Boundary terms in a cluster bound for the Hubbard model on the kagome lattice at n = 1

Spin-½ electrons move on an infinite two-dimensional lattice with sites A, B and C in each cell. Each cell's bonds, with the far end's cell offset in brackets, are A–B, A–C, B–C, B–A(1,0), C–A(0,1), B–C(1,−1). Each site has four bonds.

  H = −Σ_bonds t T_ij + Σ_sites U d_i,

with T_ij = Σ_σ (c†_iσ c_jσ + h.c.), n_i = n_i↑ + n_i↓ and d_i = n_i↑ n_i↓. Here t = 1 and U = 16. There is n = 1 electron per site, and e is the ground-state energy per site.

Take the cluster A00 B00 C00 A01, with sites numbered 1 to 4 in that order. Sites are named by position, so B10 is site B of cell (1,0). Which equalities between the means of equivalent operators raise its lower bound on e most, starting from equal weights?

Bounds are rounded outwards (lower ones down, upper ones up). Gaps and percentages come from the printed numbers.

Averaging a ground state over the lattice's symmetries keeps its energy and gives equivalent terms equal means. All sites are equivalent. So if a cluster operator h has the same total coefficient, for each type of term, as one cell of H − μ Σ n_i, then 3e − 3μ = ⟨h⟩, which is at least the lowest level λ of h over all sectors of particle number and Sᶻ. Each bound has its own best μ, and a cluster's means refer to a mixture of the lowest states of h with the right density. The cluster has the bonds 12 13 23 34. Equal weights give
  h = −1.5(T_12 + T_13 + T_23 + T_34) + 12(d_1 + d_2 + d_3 + d_4) − μ[0.75(n_1 + n_2 + n_3 + n_4)],
and e ≥ −0.5961 at μ ≈ 3.66. The largest sector has 36 states. Some of the means that should agree are (uncertified)
  d_1 0.029, d_2 0.029, d_3 0.047, d_4 0.031;
  T_12 0.896, T_13 0.242, T_23 0.242, T_34 0.897;
  n_1 0.990, n_2 0.990, n_3 1.014, n_4 1.005.

Upper bounds come from trial states. Uncorrelated sites, filled at random so as to minimize just the on-site terms, have energy 0. A Hartree–Fock state (local spins up to 0.49, hardly any net spin) gives e ≤ −0.1865. Separate strips holding 8/9 of the bonds, in matrix-product states of bond dimension 120, give e ≤ −0.2146. A gap is the distance from a lower bound to −0.2146, relative to the energy 0.2146 gained over the uncorrelated sites.

If operators F and G are equivalent in the lattice, a multiple of F − G may be added to h, and the best one forces ⟨F⟩ = ⟨G⟩. We write S_i for the spin at i, X_ij = Σ_σ (c†_iσ c_jσ + h.c.) n_i,−σ and Y_ij = Σ_σ (c†_iσ c_jσ + h.c.)(n_i,−σ − n_j,−σ)². For the five types of operator whose means disagree most, among simple ones on up to three orbitals, imposing just the most violated relation gives
  n_3 T_12 − n_1 T_23, with mean 0.729: e ≥ −0.5518;
  S_2·S_3 − S_1·S_2, with mean 0.687: e ≥ −0.5416;
  n_1 S_2·S_3 − n_3 S_1·S_2, with mean 0.686: e ≥ −0.5417;
  n_4 S_2·S_3 − n_2 S_3·S_4, with mean 0.686: e ≥ −0.5379;
  n_4 S_1·S_3 − n_1 S_3·S_4, with mean 0.686: e ≥ −0.5379.
Each step below makes such trials and keeps the best, reoptimizing all coefficients. An arrow is a translation, and ~ another symmetry.
step | F | G | their sites | ⟨F⟩, ⟨G⟩ before | both after | lower bound | its rise as a share of the starting gap
1 | n_4 S_2·S_3 | n_2 S_3·S_4 | A01 B00 C00 ~ B00 C00 A01 | −0.002, −0.688 | −0.450 | −0.5379 | 15%
2 | n_4 S_1·S_3 | n_1 S_3·S_4 | A01 A00 C00 ~ A00 C00 A01 | 0.217, −0.465 | −0.314 | −0.4977 | 11%
3 | S_1·S_2 | S_3·S_4 | A00 B00 ~ C00 A01 | −0.038, −0.314 | −0.230 | −0.4803 | 4.6%
4 | n_2 d_3 | n_3 d_4 | B00 C00 ~ C00 A01 | 0.027, 0.002 | 0.013 | −0.4530 | 7.2%
5 | X_43 | X_31 | A01 C00 ~ C00 A00 | 0.289, 0.178 | 0.218 | −0.4436 | 2.5%
6 | n_4 T_23 | n_2 T_34 | A01 B00 C00 ~ B00 C00 A01 | 0.506, 0.355 | 0.408 | −0.4337 | 2.6%
7 | n_4 T_13 | n_1 T_34 | A01 A00 C00 ~ A00 C00 A01 | 0.502, 0.408 | 0.435 | −0.4275 | 1.6%
8 | n_3 T_12 | n_1 T_23 | C00 A00 B00 ~ A00 B00 C00 | 0.464, 0.356 | 0.391 | −0.4240 | 0.9%
9 | n_4 | n_2 | A01 ~ B00 | 1.015, 0.990 | 1.007 | −0.4177 | 1.7%
10 | n_4 | n_3 | A01 ~ C00 | 1.007, 0.989 | 1.001 | −0.4121 | 1.5%
11 | n_1 d_3 | n_3 d_1 | A00 C00 ~ C00 A00 | 0.024, 0.011 | 0.019 | −0.4018 | 2.7%
12 | Y_12 | Y_34 | A00 B00 ~ C00 A01 | 0.395, 0.356 | 0.364 | −0.3982 | 0.9%
13 | X_13 | X_43 | A00 C00 ~ A01 C00 | 0.241, 0.196 | 0.210 | −0.3959 | 0.6%
14 | T_34 | T_12 | C00 A01 ~ A00 B00 | 0.415, 0.394 | 0.400 | −0.3890 | 1.8%
15 | Y_23 | Y_13 | B00 C00 ~ A00 C00 | 0.374, 0.346 | 0.358 | −0.3866 | 0.6%

At step 4 the largest mismatch, 0.053 between S_4·S_23 and S_2·S_34 (with S_ij = ½ c†_i σ c_j + h.c. (σ being the Pauli matrices)), would have gained 0.0008, against 0.0273 for the one kept. Steps 1, 2, 3, 4, 5, 6, 7, 8, 11, 12, 13 and 15 bring in operators that h did not contain. Rounded to three decimals, the final certificate, at μ = 7.101, adds to h
  0.231(n_4 S_2·S_3 − n_2 S_3·S_4) + 0.118(n_4 S_1·S_3 − n_1 S_3·S_4) + 0.414(S_1·S_2 − S_3·S_4) + 11.816(n_2 d_3 − n_3 d_4) + 0.133(X_43 − X_31) + 0.245(n_4 T_23 − n_2 T_34) + 0.074(n_4 T_13 − n_1 T_34) + 0.53(n_3 T_12 − n_1 T_23) + 1.544(n_4 − n_2) + 3.879(n_4 − n_3) + 4.836(n_1 d_3 − n_3 d_1) + 2.006(Y_12 − Y_34) + 0.395(X_13 − X_43) + 2.028(T_34 − T_12) + 0.431(Y_23 − Y_13).
With 0, 1, 2, … electrons the lowest levels are about 0.00, −11.59, −20.28, −22.463, −22.464, −22.463, −22.11, −15.23, 5.39. The proved minimum gives e ≥ [−22.4636 + 7.101 × 3]/3 ≥ −0.3869. A separate certificate, not shown, has less rounded coefficients, and its own minimum over all particle numbers gives −0.3866.

Optimizing the weights of H's terms imposes 9 relations and gives −0.4148. Whole families, with P_ij = c†_i↑ c†_i↓ c_j↓ c_j↑ + h.c. and R_kij = c†_k↑ c†_k↓ (c_i↓ c_j↑ + c_j↓ c_i↑) + h.c., add to that:
family | more relations | lower bound | share of that gap closed
+ n_i n_j | 3 | −0.3861 | 14%
+ S_i·S_j | 3 | −0.3870 | 14%
+ n_k S_i·S_j | 4 | −0.3885 | 13%
+ n_i d_j | 9 | −0.3941 | 10%
+ X_ij | 9 | −0.3970 | 8.9%
+ P_ij | 3 | −0.4011 | 6.8%
+ Y_ij | 3 | −0.4032 | 5.8%
+ S_k·S_ij | 4 | −0.4095 | 2.6%
+ d_k S_i·S_j | 4 | −0.4101 | 2.3%
+ d_i d_j | 3 | −0.4138 | 0.5%
+ n_k T_ij | 4 | −0.4143 | 0.2%
+ R_kij | 4 | −0.4144 | 0.2%
+ d_k T_ij | 4 | −0.4145 | 0.1%
+ the families on up to two orbitals together | 33 | −0.3590 | 28%
+ the families on up to three orbitals together | 57 | −0.3524 | 31%
The first eight families' largest mismatches at the optimized weights are n_3 n_4 0.987 against n_1 n_2 0.973; S_1·S_2 −0.169 against S_3·S_4 −0.413; n_4 S_1·S_3 −0.257 against n_1 S_3·S_4 −0.413; n_4 d_3 0.019 against n_1 d_2 0.012; X_24 0.003 against X_42 −0.038; P_12 0.023 against P_34 0.013; Y_12 0.398 against Y_34 0.373; S_1·S_23 −0.026 against S_3·S_12 −0.062.
The last row took 1 s from a warm start, and the 15 chosen relations reach 86% of its gain over their starting point.

The gap 0.1378 of the best bound splits among the terms of H by the difference of their uncertified means:
term | coefficient per site | mean in the bound | in the best trial state | part of the gap
d_i | 16 | 0.02337 | 0.01312 | −0.164
T_ij | −2 | 0.36317 | 0.21234 | 0.302

Result: −0.3524 ≤ e ≤ −0.2146, a gap of 64%. The lower bound comes from adding the families on up to three orbitals together, by a separate certificate that is not shown. The best mean-field energy found, −0.1865, is too high by 0.0281 to 0.1659.